Ising model on the centred rectangular lattice, with J₁, J₂, J₄ and J₅

The infinite centred rectangular lattice consists of the integer points (x, y) with x + y even, with metric R² = x² + 2y². Each site has a spin σ = ±1, and H = Σ J σᵢσⱼ, counting each pair once, with couplings labelled by symmetry class.

class | R² | example | pairs per site
1 | 3 | (0,0) to (1,1) | 2
2 | 4 | (0,0) to (2,0) | 1
4 | 11 | (0,0) to (3,1) | 2
5 | 12 | (0,0) to (2,2) | 2

Bound the ground-state energy per site, E₀, for (J₁, J₂, J₄, J₅) = (−2, −1, 1, 1), (3, 2, −1, 1), (10, −2, 3, 10), (3, 1, 2, 3) and (5, 5, −1, −5).

With spatial averages C = ⟨σᵢσⱼ⟩, the energy per site is E = 2J₁C₁ + J₂C₂ + 2J₄C₄ + 2J₅C₅. An inequality that holds in every state of a small cluster can be averaged over all the cluster's symmetry images. That makes it a linear constraint on these moments in any configuration, periodic or not. Below, a, b, c, … are the values on a cluster's sites, in order, and brackets give the classes of their pairs. Each step adds a constraint that the last optimum violates, and minimizes E again. The steps were picked from a wider search, with the final certificate known.

For (−2, −1, 1, 1), E = −4C₁ − C₂ + 2C₄ + 2C₅. Term by term, E ≥ −9 at the moments (C₁, C₂, C₄, C₅) = (1, 1, −1, −1).
On the straight row a (0,0), b (1,1), c (2,2) [ab, bc in class 1; ac in 5], ⟨(a−b+c)²⟩ = 3 − 4C₁ + 2C₅ ≥ 1, as the sum is odd, so L₁ = 1 − 2C₁ + C₅ ≥ 0. It was −2 at the last optimum; now linear programming gives E ≥ −5 at (1, 1, −1, 1).
On the triangle a (−2,0), b (0,0), c (1,1) [bc in 1; ab in 2; ac in 4], (a−b+c)² ≥ 1 gives L₂ = 1 − C₁ − C₂ + C₄ ≥ 0. It was −2; now E ≥ −4 at (0, 0, −1, −1).
On (1,−1), (0,0), (3,1) [ab in 1; bc in 4; ac in 5], (a+b+c)² ≥ 1 gives L₃ = 1 + C₁ + C₄ + C₅ ≥ 0. It was −1; now E ≥ −11/3 at (1/3, −1/3, −1, −1/3).
The certificate is E + 11/3 = (5/3)L₁ + L₂ + (1/3)L₃ + (2/3)(1 + C₄), in which no term is negative. From above, a search of periodic cells suggests σ = −1 only where x ≡ 0, 1, 2 mod 6 (6-site cell). Per cell 4 of 12, 4 of 6, 12 of 12 and 8 of 12 pairs are antiparallel, which matches the optimum, so E₀ = −11/3.
Relative to the ordering energy (a uniformly random configuration’s energy minus this one’s), 11/3, the gap went 145%, 36%, 9.1%, 0, and dropping one constraint reopens it to 91% (L₁), 36% (L₂) or 9.1% (L₃). For general couplings the multipliers are (J₂ + 2J₅ − 2J₁)/3 on L₁, −J₂ on L₂, (2J₁ − J₂ + 4J₅)/3 on L₃ and (4J₂ + 6J₄ − 2J₁ − 4J₅)/3 on (1 + C₄). Varying J₂ alone, the proof holds for −3/2 ≤ J₂ ≤ 0. Below −3/2 the structure is beaten by σ = −1 only where y ≡ 0, 1 mod 4 (4-site cell), with moments (0, 1, 0, −1).

For (3, 2, −1, 1), E = 6C₁ + 2C₂ − 2C₄ + 2C₅. With L₁ to L₃, E ≥ −12 at (−1, −1, 1, −1).
On the sites of L₁, (a+b+c)² ≥ 1 gives L₄ = 1 + 2C₁ + C₅ ≥ 0. It was −2; now E ≥ −8 at (−1, −1, 1, 1).
On (0,0), (2,0), (1,1) [ac, bc in 1; ab in 2], (a+b+c)² ≥ 1 gives L₅ = 1 + 2C₁ + C₂ ≥ 0. It was −2; now E ≥ −6 at (0, −1, 1, −1).
On the sites of L₂, (a+b−c)² ≥ 1 gives L₆ = 1 − C₁ + C₂ − C₄ ≥ 0. It was −1; now E ≥ −16/3 at (−1/3, −1/3, 1, −1/3).
The certificate is E + 16/3 = 2L₄ + (4/3)L₅ + (2/3)L₆ + (4/3)(1 − C₄). Take σ = −1 only where x ≡ 0 mod 3 (3-site cell). Per cell 4 of 6, 2 of 3, 0 of 6 and 4 of 6 pairs are antiparallel, which matches the optimum, so E₀ = −16/3.
Relative to the ordering energy, 16/3, the gap went 125%, 50%, 13%, 0, and dropping one constraint reopens it to 50% (L₄), 50% (L₅) or 13% (L₆). For general couplings the multipliers are 2J₅ on L₄, (2J₁ + J₂ − 4J₅)/3 on L₅, (2J₂ + 4J₅ − 2J₁)/3 on L₆ and (2J₁ − 2J₂ − 6J₄ − 4J₅)/3 on (1 − C₄). Varying J₄ alone, the proof holds for J₄ ≤ −1/3. Above −1/3 the structure is beaten by σ = −1 only where x ≡ 0, 1 mod 4 (4-site cell), with moments (0, −1, 0, −1).

For (10, −2, 3, 10), E = 20C₁ − 2C₂ + 6C₄ + 20C₅. With L₁ to L₆, E ≥ −22 at (0, 1, 0, −1).
The certificate is E + 22 = 6L₃ + 7L₄ + 2(1 − C₂) + 7(1 + C₅). Take σ = −1 only where y ≡ 0, 1 mod 4 (4-site cell). Per cell 4 of 8, 0 of 4, 4 of 8 and 8 of 8 pairs are antiparallel, which matches the optimum, so E₀ = −22.
Relative to the ordering energy, 22, dropping one constraint reopens the gap to 18% (L₃) or 64% (L₄). As C₄ = L₃ − (1/2)L₄ − (1/2)(1 + C₅), any configuration within ε of E₀ has −(1/14)ε ≤ C₄ ≤ (1/6)ε.

For (3, 1, 2, 3), E = 6C₁ + C₂ + 4C₄ + 6C₅. With L₁ to L₆, E ≥ −7 at (0, −1, 0, −1).
The certificate is E + 7 = 4L₃ + L₄ + (1 + C₂) + (1 + C₅). Take σ = −1 only where x ≡ 0, 1 mod 4 (4-site cell). Per cell 4 of 8, 4 of 4, 4 of 8 and 8 of 8 pairs are antiparallel, which matches the optimum, so E₀ = −7.
Relative to the ordering energy, 7, dropping one constraint reopens the gap to 57% (L₃). Dropping just L₄ costs nothing. The simpler choice of σ = −1 only where x ≡ 0 mod 2 (2-site cell) has moments (−1, 1, −1, 1), so the certificate's nonzero terms are 1 + C₂ = 2 and 1 + C₅ = 2, and it lies 2 + 2 = 4 above the lower bound.

For (5, 5, −1, −5), E = 10C₁ + 5C₂ − 2C₄ − 10C₅. With L₁ to L₆, E ≥ −17 at (−1, 1, 1, 1).
On the sites of L₃, (a+b−c)² ≥ 1 gives L₇ = 1 + C₁ − C₄ − C₅ ≥ 0. It was −2; now E ≥ −15 at (0, −1, 0, 1).
The certificate is E + 15 = 4L₅ + 2L₇ + (1 + C₂) + 8(1 − C₅). Take σ = −1 only where x − y ≡ 0 mod 4 (2-site cell). Per cell 2 of 4, 2 of 2, 2 of 4 and 0 of 4 pairs are antiparallel, which matches the optimum, so E₀ = −15.
Relative to the ordering energy, 15, the gap went 13%, 0, and dropping one constraint reopens it to 53% (L₅) or 13% (L₇). The simpler choice of σ = +1 everywhere has moments (1, 1, 1, 1), so the certificate's nonzero terms are L₅ = 4 and 1 + C₂ = 2, and it lies 4·4 + 2 = 18 above the lower bound.

The searches whose results were kept took 0.4 s.